Three bosons in a triple well, in one dimension

Three bosons (ħ = m = 1) move in the continuum on the whole line, in the potential v(x) = −4 exp(−(x + 3)²/0.5625) − 4 exp(−x²/0.5625) − 5 exp(−(x − 3)²/0.5625). They have the Rydberg-dressed repulsion w(r) = 0.5/[1 + (r/2)⁶]. E is the lowest level, and E′ the second level.

Bounds, including those on v and orbital energies, are rounded outwards (lower ones down, upper ones up). Tabulated gaps come from the printed numbers.

Cutting the line at ±7 with Neumann conditions can only lower E, and v ≥ −0.001 outside. With one, two or three particles out there, their repulsion dropped and the rest bounded as below, the energy is at least −5.961 − 0.001 = −5.962, −3.228 − 2 × 0.001 = −3.230 or −3 × 0.001 = −0.003. So a lower bound for |x| < 7 holds on the whole line, up to −5.962.

Inside the cuts, orbitals 1 to 3 have energies of at least −3.228, −2.470, −2.430. Dropping w gives E ≥ −3 × 3.228 = −9.684.

A preliminary trial state gives E ≤ −8.41. Bazley's inequality w ≥ P[P(w + c)⁻¹P]⁻¹P − c holds for any projection P and shift c > 0. If P keeps the orbital products with energy under the cutoff −8.41 + 3c, all others stay at or above −8.41, and a finite matrix gives the bound. Projected singly, the pairs in the orbitals (1,1,1), even or odd under exchange, would trade means for harmonic means:
pair | number | ⟨w⟩ | 1/⟨1/(w + 0.05)⟩ − 0.05
(1,1) even | 3 | 0.495 | 0.492
First order is about −9.684 + 3 × 0.495 ≈ −8.199. The cutoff −8.26 keeps three states and gives −8.415. The best trial state's main configurations in the first eight orbitals have these uncertified weights.
orbitals | energy | in that matrix's lowest state | in the best trial state
(1,1,2) | −2 × 3.228 − 2.470 = −8.926 | 0.7153 | 0.6434
(1,1,3) | −2 × 3.228 − 2.430 = −8.886 | 0.2840 | 0.3557
(1,1,1) | −3 × 3.228 = −9.684 | 0.0007 | 0.0004
(1,2,2) | −3.228 − 2 × 2.470 = −8.168 | left out | 0.0002
(1,3,3) | −3.228 − 2 × 2.430 = −8.088 | left out | 0.0002
all others | – | under 0.0005 | 0.0001

Rayleigh–Ritz with walls at ±7 gives upper bounds, and gaps are relative to w's effect, 1.27.
c | cutoff | Neumann states | lower | upper | gap | time
0.05 | −8.26 | 3 | −8.4148 | −8.4103 | 0.35% | 30 ms
0.5 | −6.91 | 11 | −8.41153 | −8.41054 | 0.078% | 30 ms
1 | −5.41 | 30 | −8.41103 | −8.41065 | 0.030% | 40 ms
2 | −2.41 | 111 | −8.410782 | −8.410729 | 0.0042% | 40 ms
3 | 0.59 | 303 | −8.410759 | −8.410735 | 0.0019% | 80 ms
5 | 6.59 | 939 | −8.4107457 | −8.4107409 | 0.00038% | 0.42 s
So −8.4107457 ≤ E ≤ −8.4107409. Even without w, the enclosures of the orbital energies would leave a gap of 2.8×10⁻⁶. The trial state has ⟨Σw⟩ ≈ 0.499 and largest natural occupations 2.002, 0.998, under 0.001, under 0.001, with 0.97, 0.03 and 2.00 particles nearest to x = −3, 0 and 3.

The same method encloses the other states.
state | bound without w (inside the cuts) | main orbitals and weight | lower | upper | minus E
second level | −8.926 | (1,1,3), 59% | −8.275824 | −8.275812 | [0.1349169, 0.1349337]
third level | −8.886 | (1,1,1), 91% | −8.1897100 | −8.1897039 | [0.2210309, 0.2210418]

Other repulsions give:
w | E | E′ − E
0.05/[1 + (r/2)⁶] | [−9.53357, −9.53356] | [0.66518, 0.66520]
0.125/[1 + (r/2)⁶] | [−9.31094, −9.31092] | [0.52203, 0.52207]
0.25/[1 + (r/2)⁶] | [−8.94023, −8.94020] | [0.27906, 0.27911]
0.75/[1 + (r/2)⁶] | [−8.16219, −8.16214] | [0.20241, 0.20260]